Uncertainty principles compared for a three-term power-law potential in three dimensions

A particle in three dimensions has H = −∇² + V with V = 9r⁴ − r²/2 − 10/r (ħ²/2m = 1). E₀ is its lowest energy with angular momentum ℓ = 2. Find which inequalities for the kinetic energy T bound E₀, and how well.

Bounds are rounded outwards (lower ones down, upper ones up). Gaps and percentages come from the rounded numbers as printed.

Writing ψ = r²Yf(r), with Y a spherical harmonic, makes f a radial function in 7 dimensions, with ∇²f = f″ + 6f′/r and weight r⁶.

The radial field r^q has divergence (q + 6)r^(q − 1), so Cauchy–Schwarz gives 4T⟨r^(2q)⟩ ≥ (q + 6)²⟨r^(q − 1)⟩². The power means ⟨r^k⟩^(1/k) grow with k.

Hardy, q = −1. T ≥ (25/4)⟨1/r²⟩, so H ≥ U = 9r⁴ − r²/2 − 10/r + 25/(4r²), and
  r²(U − 1/4) = 9r⁶ − r⁴/2 − r²/4 − 10r + 25/4 = r(r − 3/4)²(9r³ + 27r²/2 + 235r/16 + 231/16) + (3365/256)(r − 4639/6730)² + 15679/3445760 ≥ 0
gives E₀ ≥ 1/4 = 0.25.

Coulomb, q = 0. With s = 1/⟨1/r⟩, T ≥ 9/s². But ⟨r²⟩ ≥ s² points the wrong way for −r²/2, so the minimum of 9s⁴ − s²/2 − 10/s + 9/s², about 4.918, is not shown to be a bound.

Heisenberg, q = 1. With s = √⟨r²⟩, T ≥ 49/(4s²). But ⟨1/r⟩ ≥ 1/s points the wrong way for −10/r, so the minimum of 9s⁴ − s²/2 − 10/s + 49/(4s²), about 9.464, is not shown to be a bound. Numerically it lies above E₀.

Sharing T. A share α holds off the attraction, as αT − 10⟨1/r⟩ ≥ −25/(9α) by q = 0, and the rest uses q = 1, with s = √⟨r²⟩ and T ≥ 49/(4s²). The best share is near 0.41. For α = 2/5 the rest is at least F = 9s⁴ − s²/2 + 147/(20s²), and
  s²(F − 231/16) = 9s⁶ − s⁴/2 − 231s²/16 + 147/20 = (s² − 3/4)²(9s² + 13) + 3/80 ≥ 0
gives E₀ ≥ −125/18 + 231/16 = 1079/144 > 7.493.

Upper bound. The mean energy of any trial state is at least E₀. The state f = e^(−a²r²/2) has ⟨rⁿ⁺²⟩/⟨rⁿ⟩ = (n + 7)/(2a²) and ⟨r⟩ = 16/(5√π·a), and kinetic energy 7a²/2. So ⟨H⟩ = 7a²/2 + 567/(4a⁴) − 7/(4a²) − 32a/(3√π), which has a minimum near a = 2.24, and a = 9/4 gives E₀ ≤ 567/32 + 448/81 − 28/81 − 24/√π < 9.364.

So 7.493 ≤ E₀ ≤ 9.364, a gap of 11% of the kinetic energy (17.6). Numerically (uncertified) E₀ ≈ 9.3268. On the same scale the lower bounds 0.250 and 7.493 miss it by 52% and 10%, and the upper by 0.21%.